Certifying the spin gap of the anion of 1,4-naphthoquinone in the Pariser–Parr–Pople model

The neutral parent is C₁₀H₆O₂, with the SMILES O=C1C=CC(=O)c2ccccc21. Its 12 heavy atoms, numbered in that order, have one π orbital each, and the 13 bonds are 1–2–3–4–5–6, 7–8–9–10–11–12, 2–12, 5–7 and 7–12. The Hamiltonian is H = −t Σ hᵢⱼ + Σ εᵢnᵢ + U Σ nᵢ↑nᵢ↓ + Σ Vᵢⱼ(nᵢ − 1)(nⱼ − 1), where hᵢⱼ = Σσ (c†ᵢσ cⱼσ + h.c.) hops along a bond. Here t = 2.4 eV and U = 11.13 eV. The site energy εᵢ is −4 eV on oxygens 1 and 6, and 0 elsewhere. The geometry is idealized as flat, with bonds of 1.4 Å, regular rings and radial bonds from the rings. The last sum has each pair of atoms once. At r Å apart, Vᵢⱼ is the Mataga–Nishimoto form U/(1 + Ur/14.4) rounded to 0.01 eV, which at the shortest distances gives 5.35 eV at 1.40 Å, 3.87 eV at 2.425 Å and 3.52 eV at 2.80 Å.

For 13 π electrons in this finite lattice model, E(S) is the lowest energy with total spin S. Which spin lies lowest, and by how much?

Bounds are rounded outwards (lower ones down, upper ones up). Gaps and percentages come from the rounded numbers.

The Hückel levels are −6.2471, −5.4817, −4.5918, −3.1743, −2.6026, −2.4000, −0.7446, 1.7864, 2.4000, 3.4268, 3.9826 and 5.6464 eV, so 13 free electrons leave an open shell, with one in the orbital at −0.7446 eV. Atom by atom, the frontier orbital is (0.31, −0.42, −0.32, 0.32, 0.42, −0.31, 0.12, −0.26, −0.20, 0.20, 0.26, −0.12) at −0.7446 eV. The table has the first four of the six possible spins.

S | multiplets | free electrons | E(S) ≤ (Lanczos vector)
1/2 | 339,768 | −49.74 | −25.175
3/2 | 283,140 | −45.55 | −22.399
5/2 | 94,380 | −40.55 | −18.885
7/2 | 13,728 | −33.95 | −14.815

The trial states suggest Δ = E(3/2) − E(1/2) ≈ 2.776 eV, but a positive lower bound on Δ needs a lower bound on E(3/2) above −25.175 eV. We minimize ⟨H⟩ over moments for which ⟨A†B⟩ is a positive semidefinite matrix, and verify the dual solution in interval arithmetic. The sector enters as ⟨A†Z⟩ = 0 for Z = Σnᵢ − 13 and the total Sᶻ − S and S⁺, which annihilate a multiplet's top state. Moments are averaged over the symmetry (1↔6, 2↔5, 3↔4, 7↔12, 8↔11, 9↔10). Rung 0 draws A and B from 1, cᵢσ, nᵢ, nᵢ↑nᵢ↓, cᵢ↑cᵢ↓ and the spins Sᵢ, and each later rung adds a family, all together with adjoints, spin-rotated images and i ↔ j.

rung | added | moments | seconds | E(1/2) ≥ | E(3/2) ≥ | Δ ≥ | Δ ≤
0 | – | 468 and 468 | 1.2 | −37.961 | −33.930 | −8.755 | 15.562
1 | nᵢ↓cᵢ↑ on the 12 atoms | 672 and 672 | 1.5 | −29.278 | −26.946 | −1.771 | 6.879
2 | c†ᵢσ cⱼσ′ and cᵢσ cⱼσ′ on the 13 bonds | 1974 and 1974 | 23 | −27.124 | −24.783 | 0.392 | 4.725
3 | Sᶻᵢcⱼ↑ + S⁻ᵢcⱼ↓ on the 13 bonds | 2744 and 2744 | 43 | −26.460 | −24.100 | 1.075 | 4.061
4 | nᵢcⱼ↑ on the 13 bonds | 4030 and 4030 | 118 | −26.182 | −23.806 | 1.369 | 3.783

Rung 2 is the first to prove Δ > 0, and the last bracket is 87% as wide as the expected gap. For the other spins, rung 1 without the condition on S⁺ gives E(S) ≥ −23.290 eV for all S ≥ 5/2. So the ground state is a doublet, and these bounds put every other spin at least 1.369 eV higher. The differences of each rung's two lower bounds, 2.332, 2.341, 2.360 and 2.376 eV from rung 1 on, are only estimates. At rung 2, a rotation-invariant mixture with only ⟨S²⟩ ≥ 15/4 has 851 moments and gives E(3/2) ≥ −27.245 eV, a loss of 2.462 eV. Keeping Sᶻ = 3/2 but dropping the condition on S⁺ gives −24.790 eV, a loss of 0.007 eV.

Some uncertified moments at rung 4, beside the symmetry-averaged trial states', are:

moment | S = 1/2, optimum | S = 1/2, trial | S = 3/2, optimum | S = 3/2, trial
⟨Sᶻ₁⟩ | 0.104 | 0.122 | 0.193 | 0.145
⟨Sᶻ₂⟩ | 0.038 | 0.052 | 0.067 | 0.058
⟨Sᶻ₃⟩ | 0.048 | 0.044 | 0.140 | 0.061
⟨Sᶻ₇⟩ | 0.023 | 0.017 | 0.083 | 0.078
⟨Sᶻ₈⟩ | 0.017 | 0.003 | 0.161 | 0.298
⟨Sᶻ₉⟩ | 0.020 | 0.011 | 0.105 | 0.111
⟨h₁₂⟩ | 1.181 | 1.188 | 1.078 | 1.137
⟨h₂₃⟩ | 0.999 | 0.983 | 0.970 | 0.981
⟨h₂,₁₂⟩ | 0.866 | 0.820 | 0.901 | 0.869
⟨h₃₄⟩ | 1.291 | 1.362 | 1.048 | 1.322
⟨h₇₈⟩ | 1.095 | 1.078 | 0.938 | 0.700
⟨h₇,₁₂⟩ | 1.004 | 1.075 | 0.909 | 1.107
⟨h₈₉⟩ | 1.245 | 1.299 | 0.993 | 0.736
⟨h₉,₁₀⟩ | 1.140 | 1.132 | 1.105 | 1.221
electrons per orbital at −3.1743 | 1.884 | 1.903 | 1.582 | 1.876
electrons per orbital at −2.6026 | 1.834 | 1.824 | 1.590 | 1.207
electrons per orbital at −2.4000 | 1.866 | 1.902 | 1.716 | 1.758
electrons per orbital at −0.7446 | 1.071 | 1.111 | 1.055 | 1.055
electrons per orbital at 1.7864 | 0.197 | 0.135 | 0.626 | 0.704